Which solvable potential comes closest to a potential that changes its power?

In the continuum in three dimensions, H = −∇² + V(r) (ħ = 1, mass ½), with V(r) = 0.5r⁴/(1 + r²). With n radial nodes, bound the levels (n = 2, ℓ = 1), (n = 0, ℓ = 4), (n = 0, ℓ = 6) and (n = 2, ℓ = 3) by pointwise comparison with solvable potentials. Errors, in brackets, are relative to the kinetic energy.

Bounds are rounded outwards (lower ones down, upper ones up). Errors and the gap come from the printed numbers.

Let U be V plus the centrifugal term. If U − W ≥ c everywhere, min–max puts each level above c plus W's level, and U − W ≤ c puts it below. Each c is proved in interval arithmetic, for rounded parameters. Only some of the forms tried are listed. On each side the last is the best, leaving aside any that barely improves on a simpler one. Errors are measured from the middle of the node count's interval.

For n = 2, ℓ = 1, U = 0.5r⁴/(1 + r²) + 2/r², and a validated node count gives 8.7942 < E < 8.7943, with a kinetic energy near 4.57.
- The oscillator form, W = s(s − 1)/r² + b²r², has the level b(4n + 2s + 1). With s = 2 and b = 0.704: W = 2/r² + 0.495616r² and U − W ≥ −0.4108, tightest at r ≈ 3.1. Adding 0.704·13 ≈ 9.1520 gives E ≥ 8.741 (1.2%).
- From below, the search found no gain from moving s away from 2 in the oscillator form.
- Oscillator, with s = 2 and b = 0.708: W = 2/r² + 0.501264r² and U − W ≤ 0, tightest at r = 0. Adding 0.708·13 ≈ 9.204 gives E ≤ 9.21 (9.1%).
- Pseudoharmonic, with s = 2.08 and b = 0.708: W = 2.2464/r² + 0.501264r² and U − W ≤ −0.4585, tightest at r ≈ 1.5. Adding 0.708·13.16 ≈ 9.3173 gives E ≤ 8.859 (1.4%).
The gap is 2.6%. This is how far the two best curves lie from U:
r | 0.56 | 1 | 3.2 | 4 | 4.6
probability inside r | 2% | 14% | 48% | 84% | 98%
oscillator, below | 0.293 | 0.165 | 0.0002 | 0.010 | 0.026
pseudoharmonic, above | 0.447 | 0.039 | 0.034 | 0.048 | 0.057

For n = 0, ℓ = 4, U = 0.5r⁴/(1 + r²) + 20/r², and a validated node count gives 7.34388 < E < 7.34389, with a kinetic energy near 3.86.
- The Coulomb form, W = s(s − 1)/r² − b/r, has the level −b²/(2n + 2s)². With s = 5 and b = 18.6: W = 20/r² − 18.6/r and U − W ≥ 10.092, tightest at r ≈ 2.7. Adding −(18.6/10)² ≈ −3.460 gives E ≥ 6.63 (18%).
- Oscillator, with s = 5 and b = 0.703: W = 20/r² + 0.494209r² and U − W ≥ −0.39818, tightest at r ≈ 2.9. Adding 0.703·11 ≈ 7.73300 gives E ≥ 7.3348 (0.24%).
- Oscillator, with s = 5 and b = 0.708: W = 20/r² + 0.501264r² and U − W ≤ 0, tightest at r = 0. Adding 0.708·11 ≈ 7.788 gives E ≤ 7.79 (12%).
- Pseudoharmonic, with s = 5.05 and b = 0.708: W = 20.4525/r² + 0.501264r² and U − W ≤ −0.51097, tightest at r ≈ 2.7. Adding 0.708·11.1 ≈ 7.85880 gives E ≤ 7.3479 (0.10%).

For n = 0, ℓ = 6, U = 0.5r⁴/(1 + r²) + 42/r², and a validated node count gives 10.15482 < E < 10.15483, with a kinetic energy near 5.28.
- Coulomb, with s = 7 and b = 31: W = 42/r² − 31/r and U − W ≥ 14.348, tightest at r ≈ 3.1. Adding −(31/14)² ≈ −4.903 gives E ≥ 9.44 (14%).
- Oscillator, with s = 7 and b = 0.704: W = 42/r² + 0.495616r² and U − W ≥ −0.41075, tightest at r ≈ 3.1. Adding 0.704·15 ≈ 10.56000 gives E ≥ 10.1492 (0.11%).
- Oscillator, with s = 7 and b = 0.708: W = 42/r² + 0.501264r² and U − W ≤ 0, tightest at r = 0. Adding 0.708·15 ≈ 10.620 gives E ≤ 10.62 (8.8%).
- Pseudoharmonic, with s = 7.04 and b = 0.708: W = 42.5216/r² + 0.501264r² and U − W ≤ −0.51929, tightest at r ≈ 3.1. Adding 0.708·15.08 ≈ 10.67664 gives E ≤ 10.1574 (0.049%).

For n = 2, ℓ = 3, U = 0.5r⁴/(1 + r²) + 12/r², and a validated node count gives 11.5913 < E < 11.5914, with a kinetic energy near 5.98.
- Coulomb, with s = 4 and b = 24.6: W = 12/r² − 24.6/r and U − W ≥ 12.24, tightest at r ≈ 2.9. Adding −(24.6/12)² ≈ −4.203 gives E ≥ 8.03 (60%).
- Oscillator, with s = 4 and b = 0.705: W = 12/r² + 0.497025r² and U − W ≥ −0.4259, tightest at r ≈ 3.5. Adding 0.705·17 ≈ 11.9850 gives E ≥ 11.559 (0.54%).
- Oscillator, with s = 4 and b = 0.708: W = 12/r² + 0.501264r² and U − W ≤ 0, tightest at r = 0. Adding 0.708·17 ≈ 12.036 gives E ≤ 12.04 (7.5%).
- Pseudoharmonic, with s = 4.05 and b = 0.708: W = 12.3525/r² + 0.501264r² and U − W ≤ −0.493, tightest at r ≈ 2.1. Adding 0.708·17.1 ≈ 12.1068 gives E ≤ 11.614 (0.38%).

By these comparisons, the step from (n = 0, ℓ = 4) up to (n = 2, ℓ = 1) is between 1.39 and 1.53, which proves their order.